Ground-state phase diagram of the hard-core lattice gas on the checkerboard lattice

The infinite checkerboard lattice consists of the integer points (x, y) with x + y odd, with metric R² = x² + y². Only symmetries that also keep the grid of points with x and y both even count. Each site has an occupation n = 0 or 1, and H = Σ V nᵢnⱼ − Σ μ nᵢ, counting each pair once, with couplings labelled by symmetry class. No two particles may form a pair of class 1, 2, 2′, 3 or 4.

class | R² | example | pairs per site
1 | 2 | (1,0) to (0,1) | 2
2 | 4 | (−1,0) to (1,0) | 1
2′ | 4 | (0,1) to (2,1) | 1
3 | 8 | (−1,0) to (1,2) | 2
4 | 10 | (3,0) to (0,1) | 4
5 | 16 | (−3,0) to (1,0) | 1
5′ | 16 | (0,1) to (4,1) | 1

Bound the ground-state energy per site, E₀, for all real V₅, V₅′ and μ.

With spatial averages θ = ⟨n⟩ and P = ⟨nᵢnⱼ⟩, the energy per site is E = −μθ + V₅P₅ + V₅′P₅′. An inequality that holds in every state of a small cluster can be averaged over all the cluster's symmetry images. That makes it a linear constraint on these moments in any configuration, periodic or not. Below, a, b, c, … are the values on a cluster's sites, in order, and brackets give the classes of their pairs.

On the pair a (−3,0), b (1,0) [in class 5], L₁ = ⟨b(1−a)⟩ = θ − P₅ ≥ 0.
On (0,1), (4,1) [in class 5′], L₂ = ⟨b(1−a)⟩ = θ − P₅′ ≥ 0.
On the 9-site cluster a (1,−2), b (0,−1), c (2,−1), d (−1,0), e (1,0), f (3,0), g (0,1), k (2,1), l (1,2) [ab, ac, ad, ae, af, ag, ak, bc, bd, be, bf, bg, bk, bl, cd, ce, cf, cg, ck, cl, de, dg, dk, dl, ef, eg, ek, el, fg, fk, fl, gk, gl, kl excluded; df in class 5; al in 5′], the integer N = a+b+c+d+e+f+g+k+l has ⟨N⟩ = 9θ and ⟨N²⟩ = 9θ + 2P₅ + 2P₅′, so (N−1)(N−2) ≥ 0 gives L₃ = 1 − 9θ + P₅ + P₅′ ≥ 0.
On a (1,−2), b (0,−1), c (2,−1), d (−1,0), e (1,0), f (−2,1), g (0,1), k (2,1), l (−1,2), m (1,2), add these lines, whose means follow the arrows:
  −(b + c + d + e + g + k + l + m) → −8θ
  cl − af → 0, in a further class 6, with R² = 18
Over 17 allowed states the least sum is −1, so L₄ = 1 − 8θ ≥ 0.

These, with the obvious P₅ ≥ 0 and P₅′ ≥ 0, enclose a polytope with 5 vertices. As E is linear, its least value at a vertex bounds E₀ from below.

vertex | k with Lₖ = 0 | θ | P₅ | P₅′ | E
I | 1, 2 | 0 | 0 | 0 | 0
II | 1, 2, 4 | 1/8 | 1/8 | 1/8 | (V₅ + V₅′ − μ)/8
III | 1, 3, 4 | 1/8 | 1/8 | 0 | (V₅ − μ)/8
IV | 2, 3, 4 | 1/8 | 0 | 1/8 | (V₅′ − μ)/8
V | 3 | 1/9 | 0 | 0 | −μ/9

Periodic structures realize these:
I: the empty lattice.
II: particles only at (0,1), with periods (4,0), (0,4) (8-site 2×2 cell).
III: particles only where 2x + y ≡ 0 mod 8 (8-site cell).
IV: particles only where 2x + y ≡ 1 mod 8 (8-site cell).
V: particles only at (0,1), (3,4), with periods (6,0), (0,6) (18-site 3×3 cell).

As all 5 are realized, the bound is always exact. A realized vertex is a ground state wherever no adjacent vertex (in brackets) is lower:
I: V₅ + V₅′ ≥ μ (II), V₅ ≥ μ (III), V₅′ ≥ μ (IV), μ ≤ 0 (V).
II: μ ≥ V₅ + V₅′ (I), V₅′ ≤ 0 (III), V₅ ≤ 0 (IV).
III: μ ≥ V₅ (I), V₅′ ≥ 0 (II), V₅′ ≥ V₅ (IV), μ ≥ 9V₅ (V).
IV: μ ≥ V₅′ (I), V₅ ≥ 0 (II), V₅ ≥ V₅′ (III), μ ≥ 9V₅′ (V).
V: μ ≥ 0 (I), 9V₅ ≥ μ (III), 9V₅′ ≥ μ (IV).

The last table starts from the box in which each moment has its own range, and admits the Lₖ by cluster size. It counts the region's vertices and those that a structure realizes. The searches whose results were kept took 0.08 s, with candidate clusters and inequalities already listed.

inequalities | vertices | realized | relative volume
none | 8 | 1 | 1630
up to 2 sites | 5 | 1 | 542
up to 9 sites | 5 | 4 | 1.08
up to 10 sites | 5 | 5 | 1.00